Euler–Rayleigh sums for a finite-range well in four dimensions

(a) A particle in four dimensions has H = p² − λv, with ħ = 1, v = 1 − r³ for r < 1 and v = 0 beyond. Enclose the coupling λ₁ above which it has a negative level. Also bound the next such coupling λ₂ with the same symmetry.
(b) Enclose the coupling λ₁ above which it has a negative level with angular momentum ℓ = 1. The rest is as in (a).
(c) Enclose the coupling λ₁ above which it has a negative level with angular momentum ℓ = 3. The rest is as in (a).

Bounds are rounded outwards (lower ones down, upper ones up). Gaps and percentages come from the rounded numbers as printed.

(a) The lowest state f is radial. Here ∇²f = f″ + 3f′/r, with weight r³. At zero energy f ∝ 1/r² outside, so f′(1) = −2f(1). The regular solution of −∇²f = λvf is Σ(−λ)ᵏfₖ, with f₀ = 1, and each rⁿ in vfₖ puts rⁿ⁺²/((n + 2)(n + 4)) into fₖ₊₁. With cₖ = fₖ(1) + fₖ′(1)/2, Σ(−λ)ᵏcₖ is entire of order ½ and equals Π(1 − λ/λⱼ). Newton's identities give sₖ = Σλⱼ⁻ᵏ, and sₖ^(−1/k) < λ₁ < sₖ₋₁/sₖ.

Order 1:
  f₁ = r²/8 − r⁵/35
  c₁ = 1/4 − 1/10 = 3/20
  s₁ = c₁ = 3/20
so λ₁ ≥ 6.66.

Order 2:
  f₂ = r⁴/192 − 43r⁷/17640 + r¹⁰/4200
  c₂ = 1/64 − 43/3920 + 1/700 = 477/78400
  s₂ = c₁s₁ − 2c₂ = 9/400 − 477/39200 = 81/7840
so λ₁ ≥ 9.83 and λ₁ ≤ 14.52.

Order 3:
  f₃ = r⁶/9216 − 1079r⁹/13970880 + 59r¹²/3704400 − r¹⁵/1071000
  c₃ = 1/2304 − 1079/2540160 + 59/529200 − 1/126000 = 14327/127008000
  s₃ = c₁s₂ − c₂s₁ + 3c₃ = 243/156800 − 1431/1568000 + 14327/42336000 = 59/60480
so λ₁ ≥ 10.082 and λ₁ ≤ 10.591.

So 10.082 ≤ λ₁ ≤ 10.591, a gap of 5.0% of λ₁ itself. Numerically (uncertified) λ₁ ≈ 10.1180. On the same scale the lower bounds 6.660, 9.830 and 10.082 miss it by 34%, 2.8% and 0.36%, and the upper bounds 14.520 and 10.591 by 44% and 4.7%.

Removing the first term from s₂, which works best, gives λ₂ ≥ (81/7840 − 1/10.591²)^(−1/2) ≥ 26.5, against about 47.6 (uncertified).

(b) Writing ψ = rYf(r), with Y a spherical harmonic, makes f a radial function in 6 dimensions, with ∇²f = f″ + 5f′/r and weight r⁵. At zero energy f ∝ 1/r⁴ outside, so f′(1) = −4f(1). The regular solution of −∇²f = λvf is Σ(−λ)ᵏfₖ, with f₀ = 1, and each rⁿ in vfₖ puts rⁿ⁺²/((n + 2)(n + 6)) into fₖ₊₁. With cₖ = fₖ(1) + fₖ′(1)/4, Σ(−λ)ᵏcₖ is entire of order ½ and equals Π(1 − λ/λⱼ).

Order 1:
  f₁ = r²/12 − r⁵/45
  c₁ = 1/8 − 1/20 = 3/40
  s₁ = c₁ = 3/40
so λ₁ ≥ 13.3.

Order 2:
  f₂ = r⁴/384 − 19r⁷/13860 + r¹⁰/6300
  c₂ = 1/192 − 19/5040 + 1/1800 = 67/33600
  s₂ = c₁s₁ − 2c₂ = 9/1600 − 67/16800 = 11/6720
so λ₁ ≥ 24.7 and λ₁ ≤ 45.9.

Order 3:
  f₃ = r⁶/23040 − 1763r⁹/51891840 + 53r¹²/6652800 − r¹⁵/1795500
  c₃ = 1/9216 − 1763/15966720 + 53/1663200 − 1/378000 = 21803/798336000
  s₃ = c₁s₂ − c₂s₁ + 3c₃ = 11/89600 − 67/448000 + 21803/266112000 = 587/10644480
so λ₁ ≥ 26.27 and λ₁ ≤ 29.69.

So 26.27 ≤ λ₁ ≤ 29.69, a gap of 13% of λ₁ itself. Numerically (uncertified) λ₁ ≈ 26.662. On the same scale the lower bounds 13.30, 24.70 and 26.27 miss it by 50%, 7.4% and 1.5%, and the upper bounds 45.90 and 29.69 by 72% and 11%.

Removing the first term from s₂, which works best, gives λ₂ ≥ (11/6720 − 1/29.69²)^(−1/2) ≥ 44.6, against about 78.7 (uncertified).

(c) Writing ψ = r³Yf(r), with Y a spherical harmonic, makes f a radial function in 10 dimensions, with ∇²f = f″ + 9f′/r and weight r⁹. At zero energy f ∝ 1/r⁸ outside, so f′(1) = −8f(1). The regular solution of −∇²f = λvf is Σ(−λ)ᵏfₖ, with f₀ = 1, and each rⁿ in vfₖ puts rⁿ⁺²/((n + 2)(n + 10)) into fₖ₊₁. With cₖ = fₖ(1) + fₖ′(1)/8, Σ(−λ)ᵏcₖ is entire of order ½ and equals Π(1 − λ/λⱼ).

Order 1:
  f₁ = r²/20 − r⁵/65
  c₁ = 1/16 − 1/40 = 3/80
  s₁ = c₁ = 3/80
so λ₁ ≥ 26.6.

Order 2:
  f₂ = r⁴/960 − 17r⁷/27300 + r¹⁰/11700
  c₂ = 1/640 − 17/14560 + 1/5200 = 171/291200
  s₂ = c₁s₁ − 2c₂ = 9/6400 − 171/145600 = 27/116480
so λ₁ ≥ 65 and λ₁ ≤ 162.

Order 3:
  f₃ = r⁶/80640 − 727r⁹/66830400 + 29r¹²/9828000 − r¹⁵/4036500
  c₃ = 1/46080 − 727/31449600 + 29/3931200 − 1/1404000 = 127/24192000
  s₃ = c₁s₂ − c₂s₁ + 3c₃ = 81/9318400 − 513/23296000 + 127/8064000 = 29/11980800
so λ₁ ≥ 74.4 and λ₁ ≤ 95.8.

So 74.4 ≤ λ₁ ≤ 95.8, a gap of 27% of λ₁ itself. Numerically (uncertified) λ₁ ≈ 78.18. On the same scale the lower bounds 26.6, 65.0 and 74.4 miss it by 66%, 17% and 4.8%, and the upper bounds 162.0 and 95.8 by 107% and 23%.

Removing the first term from s₃, which works best, gives λ₂ ≥ (29/11980800 − 1/95.8³)^(−1/3) ≥ 92, against about 158.8 (uncertified).